A Bose mixture of 6 + 5 particles with masses 1 and 5

In the 3D continuum (ħ = 1), 6 bosons A of mass 1 and 5 bosons B of mass 5 attract through −g/r, with g = 3 for AA, 2 for BB and 1 for AB. Bound the lowest energy E at zero total momentum.

Final and intermediate bounds are rounded outwards (lower ones down, upper ones up). Gaps come from the printed bounds.

1. Sharing the kinetic energy. Give like pairs k = (pᵢ − pⱼ)/2, and unlike ones, with i in A, k = xpᵢ − ypⱼ, where x + y = 1. Each k is conjugate to its pair's separation, so if the kinetic energy is Σ ak², H is a sum of hydrogen atoms, each at least −g²/(4a). Let S and S′ be each species' sum of p², and ±Q its total momentum. Then Σ k² is (6S − Q²)/4 over AA, (5S′ − Q²)/4 over BB, and 5x²S + 6y²S′ + 2xyQ² over AB. Matching the kinetic energy fixes the three a. The best x below comes from a scan.
x = 5/6: (2/31)(6S − Q²)/4 + (2/31)(5S′ − Q²)/4 + (18/155)(125S/36 + S′/6 + 5Q²/18) = S/2 + S′/10,
so E ≥ −(15·3²/(2/31) + 10·2²/(2/31) + 30·1²/(18/155))/4 = −17825/24 ≥ −742.8.
x = 3/4: (6/49)(6S − Q²)/4 + (34/735)(5S′ − Q²)/4 + (248/2205)(45S/16 + 3S′/8 + 3Q²/8) = S/2 + S′/10,
so E ≥ −(15·3²/(6/49) + 10·2²/(34/735) + 30·1²/(248/2205))/4 ≥ −558.5.

2. Local energy. For ψ > 0, E is at least the least Hψ/ψ (Barta). Take a product of e^(−cr) over pairs, with c = μg and μ the reduced mass. Every 1/r cancels, each pair leaves −c²/(2μ), and each angle leaves −w cos θ, with w the product of the corner's two c over its mass. Maximize each triangle's three angles together. With unit vectors eᵢ along the opposite sides, taken round the triangle, Σ wᵢ cos θᵢ = w₁w₂w₃(Σ 1/wᵢ² − |Σ eᵢ/wᵢ|²)/2. Drop the square, unless one 1/w outweighs the other two: then the maximum is on a line, the two larger w less the smallest. Here c = 3/2 for AA, 5 for BB and 5/6 for AB, and the pairs leave −15·(9/4) − 10·5 − 30·(5/12) = −385/4.
20 triangles AAA: w = 9/4, 9/4, 9/4 give at most 3·(9/4)/2 = 3.375
75 triangles AAB: w = 5/4, 5/4, 5/36 give at most 5/4 + 5/4 − 5/36 ≤ 2.362
60 triangles ABB: w = 25/36, 5/6, 5/6 give at most ((5/6)·(5/6)/(25/36) + (5/6)·(25/36)/(5/6) + (5/6)·(25/36)/(5/6))/2 ≤ 1.195
Ten triangles BBB: w = 5, 5, 5 give at most 3·5/2 = 7.5
So E ≥ −385/4 − 20·3.375 − 75·2.362 − 60·1.195 − 10·7.5 = −487.6.

3. Product states. Any state bounds E from above, by −V²/(4T) after the best dilation, where V is its attraction and T its kinetic energy less the centre of mass's. N particles of mass m add N(1/m − 1/31)⟨p²⟩/2 to T. Clouds from e^(−ar) and e^(−br) have ⟨1/r₁₂⟩ = ab(a² + 3ab + b²)/(a + b)³, which is 5a/8 at a = b. For e^(−ar²/2) and e^(−br²/2) it's 2√(ab/(π(a + b))). T is 90/31 of an A's ⟨p²⟩ plus 13/31 of a B's.
With A in e^(−4r) and B in e^(−9r), T = (90/31)·16 + (13/31)·81 = 2493/31 and V = 45·5·4/8 + 20·5·9/8 + 30·4·9·(4² + 3·4·9 + 9²)/13³ ≥ 325.77. So E ≤ −325.77²/(4·(2493/31)) ≤ −329.9.
With A in e^(−r²) and B in e^(−9r²/2), T = 1.5·((90/31)·2 + (13/31)·9) = 891/62 and V = (2/√π)(45·√1 + 20·√(9/2) + 30·√(18/11)) ≥ 141.95. So E ≤ −141.95²/(4·(891/62)) ≤ −350.5.

Result: −487.6 ≤ E ≤ −350.5. Relative to the trial state's total binding, 350.5, the gaps are 112% (shared kinetic energy at x = 5/6), 59.3% (shared kinetic energy at x = 3/4) and 39.1% (local energy). Alone, each species' energy is at least −N²(N − 1)mg²/16 (Hall–Post), or −405/4 − 125 in all, so mixing gains at least 124.2.

Second case. 6 bosons A of mass 1 and 5 bosons B of mass 5 attract through −g/r, with g = 4 for AA, 1 for BB and 2 for AB.

1. Sharing the kinetic energy.
x = 5/6: (2/31)(6S − Q²)/4 + (2/31)(5S′ − Q²)/4 + (18/155)(125S/36 + S′/6 + 5Q²/18) = S/2 + S′/10,
so E ≥ −(15·4²/(2/31) + 10·1²/(2/31) + 30·2²/(18/155))/4 = −14725/12 ≥ −1227.1.
x = 0.68: (2910/17689)(6S − Q²)/4 + (2314/88445)(5S′ − Q²)/4 + (3875/35378)(2.312S + 0.6144S′ + 0.4352Q²) = S/2 + S′/10,
so E ≥ −(15·4²/(2910/17689) + 10·1²/(2314/88445) + 30·2²/(3875/35378))/4 ≥ −734.2.

2. Local energy. Here c = 2 for AA, 5/2 for BB and 5/3 for AB, and the pairs leave −15·4 − 10·(5/4) − 30·(5/3) = −245/2.
20 triangles AAA: w = 4, 4, 4 give at most 3·4/2 = 6
75 triangles AAB: w = 10/3, 10/3, 5/9 give at most 10/3 + 10/3 − 5/9 ≤ 6.112
60 triangles ABB: w = 25/9, 5/6, 5/6 give at most ((25/9)·(5/6)/(5/6) + (25/9)·(5/6)/(5/6) + (5/6)·(5/6)/(25/9))/2 ≤ 2.903
Ten triangles BBB: w = 5/4, 5/4, 5/4 give at most 3·(5/4)/2 = 1.875
So E ≥ −245/2 − 20·6 − 75·6.112 − 60·2.903 − 10·1.875 ≥ −893.9.

3. Product states. T is 90/31 of an A's ⟨p²⟩ plus 13/31 of a B's.
With A in e^(−5r) and B in e^(−8r), T = (90/31)·25 + (13/31)·64 = 3082/31 and V = 60·5·5/8 + 10·5·8/8 + 60·5·8·(5² + 3·5·8 + 8²)/13³ ≥ 465.81. So E ≤ −465.81²/(4·(3082/31)) ≤ −545.6.
With A in e^(−3r²/2) and B in e^(−7r²/2), T = 1.5·((90/31)·3 + (13/31)·7) = 1083/62 and V = (2/√π)(60·√(3/2) + 10·√(7/2) + 60·√2.1) ≥ 202.13. So E ≤ −202.13²/(4·(1083/62)) ≤ −584.7.

Result: −734.2 ≤ E ≤ −584.7. Relative to the trial state's total binding, 584.7, the gaps are 110% (shared kinetic energy at x = 5/6), 25.6% (shared kinetic energy at x = 0.68) and 52.9% (local energy). Alone, each species' energy is at least −N²(N − 1)mg²/16 (Hall–Post), or −180 − 125/4 in all, so mixing gains at least 373.4.

Third case. 6 bosons A of mass 1 and 5 bosons B of mass 5 attract through −g/r, with g = 1 for AA, 3 for BB and 1 for AB.

1. Sharing the kinetic energy.
x = 5/6: (2/31)(6S − Q²)/4 + (2/31)(5S′ − Q²)/4 + (18/155)(125S/36 + S′/6 + 5Q²/18) = S/2 + S′/10,
so E ≥ −(15·1²/(2/31) + 10·3²/(2/31) + 30·1²/(18/155))/4 = −11315/24 ≥ −471.5.
x = 0.84: (110/1849)(6S − Q²)/4 + (1822/27735)(5S′ − Q²)/4 + (3875/33282)(3.528S + 0.1536S′ + 0.2688Q²) = S/2 + S′/10,
so E ≥ −(15·1²/(110/1849) + 10·3²/(1822/27735) + 30·1²/(3875/33282))/4 ≥ −470.0.

2. Local energy. Here c = 1/2 for AA, 15/2 for BB and 5/6 for AB, and the pairs leave −15·(1/4) − 10·(45/4) − 30·(5/12) = −515/4.
20 triangles AAA: w = 1/4, 1/4, 1/4 give at most 3·(1/4)/2 = 0.375
75 triangles AAB: w = 5/12, 5/12, 5/36 give at most 5/12 + 5/12 − 5/36 ≤ 0.6945
60 triangles ABB: w = 25/36, 5/4, 5/4 give at most ((5/4)·(5/4)/(25/36) + (5/4)·(25/36)/(5/4) + (5/4)·(25/36)/(5/4))/2 ≤ 1.820
Ten triangles BBB: w = 45/4, 45/4, 45/4 give at most 3·(45/4)/2 ≤ 16.88
So E ≥ −515/4 − 20·0.375 − 75·0.6945 − 60·1.820 − 10·16.88 ≥ −466.4.

3. Product states. T is 90/31 of an A's ⟨p²⟩ plus 13/31 of a B's.
With A in e^(−r) and B in e^(−4r), T = 90/31 + (13/31)·16 = 298/31 and V = 15·5·1/8 + 30·5·4/8 + 30·4·(1² + 3·4 + 4²)/5³ ≥ 112.21. So E ≤ −112.21²/(4·(298/31)) ≤ −327.4.
With A in e^(−r²/2) and B in e^(−8r²), T = 1.5·(90/31 + (13/31)·16) = 447/31 and V = (2/√π)(15·√(1/2) + 30·√8 + 30·√(16/17)) ≥ 140.55. So E ≤ −140.55²/(4·(447/31)) ≤ −342.4.

Result: −466.4 ≤ E ≤ −342.4. Relative to the trial state's total binding, 342.4, the gaps are 37.7% (shared kinetic energy at x = 5/6), 37.3% (shared kinetic energy at x = 0.84) and 36.2% (local energy). Alone, each species' energy is at least −N²(N − 1)mg²/16 (Hall–Post), or −45/4 − 1125/4 in all, so mixing gains at least 49.9.